Lower bounds from spin-reflection positivity for a 12-site piece of the triangular lattice in the attractive Hubbard model

The sites, with one orbital each, lie on a triangular grid:

 1   2   3   4   5
       6   7   8   9
                10  11
                  12

The 20 nearest-neighbour bonds are 1–2–3–4–5, 6–7–…–12, 2–6, 3–6, 3–7, 4–7, 4–8, 5–8, 5–9, 8–10, 9–11 and 10–12. The Hamiltonian is H = −t Σ hᵢⱼ + U Σ nᵢ↑nᵢ↓, where hᵢⱼ = Σσ (c†ᵢσ cⱼσ + h.c.) hops along a bond. Here t = −1 and U = −3, so energies are in units of |t|.

E(N) is the lowest energy of this finite lattice model with N electrons. We certify E(6) and its even neighbours.

Bounds are rounded outwards (lower ones down, upper ones up), unless marked ≈. Differences and percentages come from the printed numbers.

Every multiplet of 6 electrons has a state with three of each spin. Its amplitudes form a 220×220 matrix W, indexed by the up and down occupations a and b. H acts as L(W) = TW + WT + D∘W, where T is the one-body operator for three spinless fermions, ∘ multiplies entries and D(a, b) = −3a·b. So D is minus a Gram matrix.

Replacing a Hermitian W by |W| can't raise that term and changes no other, so some lowest state has W₀ ⪰ 0 (Lieb). If W ≻ 0 and L(W) ⪰ eW, then E(6) tr(W₀W) = tr(W₀L(W)) ≥ e tr(W₀W). This matrix form of Barta's bound needs only 220×220 factorizations for 48,400 amplitudes. The one-electron levels are −2.122, −2, −1.601, −1.502, −0.842, −0.715, −0.239, 0, 0.755, 1.716, 2.806 and 3.743. W = 1 has L(W) = 2T − 9, so the lowest three give e ≈ 2×(−5.723) − 9 = −20.446. The best determinant found gives −14.77019 and a converged Lanczos vector −15.69550. Errors below are measured from the latter, as shares of the correlation energy between the two, 0.92531.

The matrix exp(−βT) is a number-projected BCS state, and multiplying its entries by exp(−gD), a Gutzwiller factor, keeps it positive. With tr W² = 1 and δ = 10⁻⁷ added to the diagonal, the largest e and the Rayleigh quotient bracket E(6) (a dash is below −100):

β | g = 0 | g = 0.05 | g = 0.1 | g = 0.2 | g = 0.3
0.3 | [−17.3, −14.3] | [−17.6, −13.9] | [−17.9, −13.6] | [−18.4, −12.7] | [−18.8, −11.9]
0.5 | [−38, −14.97] | [−16.68, −14.90] | [−17.0, −14.6] | [−17.6, −13.9] | [−18.1, −13.0]
0.7 | [–, −15.11] | [−25.1, −15.23] | [−16.43, −15.16] | [−17.0, −14.6] | [−17.6, −13.7]
1.5 | [–, −14.87] | [−46, −15.26] | [−23.1, −15.48] | [−16.9, −15.40] | [−16.69, −14.77]
3 | [–, −14.4] | [−57, −14.87] | [−33, −15.19] | [−22.4, −15.38] | [−19.8, −14.99]
10 | [–, −14.1] | [–, −14.5] | [–, −14.91] | [–, −15.18] | [–, −14.92]

The best lower bound here, at β = 0.7 and g = 0.1, errs by 79%, and the best upper bound, at β = 1.5 and g = 0.1, by 23%. The latter state's own lower bound is worse than that of W = 1. Lanczos vectors grown from W = 1 needn't be positive, so δ is tuned for their lower bounds.

steps | least eigenvalue of W | δ | E(6) ≥ | error | E(6) ≤ | error
4 | −0.03 | 0.1 | −17.75 | 222% | −14.796 | 97%
8 | −0.009 | 0.03 | −16.65 | 103% | −15.580 | 12%
12 | −0.002 | 0.01 | −16.88 | 128% | −15.679 | 1.8%
16 | −7×10⁻⁴ | 0.003 | −16.07 | 40% | −15.6930 | 0.27%
24 | 4×10⁻⁵ | 0.001 | −15.84 | 16% | −15.69530 | 0.022%
32 | 4×10⁻⁵ | 10⁻⁴ | −15.719 | 2.5% | −15.69549 | 0.0011%

After 112 Lanczos steps, W's eigenvalues begin 0.629, 0.474, 0.254, 0.232 and 0.203. With δ = 10⁻⁷ it proves −15.69552 ≤ E(6) ≤ −15.69550, in 0.2 s. Other sectors go the same way.

N | size of W | free electrons | E(N) ≥ | E(N) ≤ | E(N) − E(N − 2)
2 | 12 | −4.244 | −5.4598 | −5.4597 | –
4 | 66 | −8.244 | −10.7328 | −10.7327 | [−5.2731, −5.2729]
6 | 220 | −11.446 | −15.6956 | −15.6955 | [−4.9629, −4.9627]
8 | 495 | −14.450 | −20.4925 | −20.4924 | [−4.7970, −4.7968]
10 | 792 | −16.134 | −24.7139 | −24.7138 | [−4.2215, −4.2213]

So at N = 6 the next pair costs 0.1657 to 0.1661 more than the last, against 0.198 for free electrons.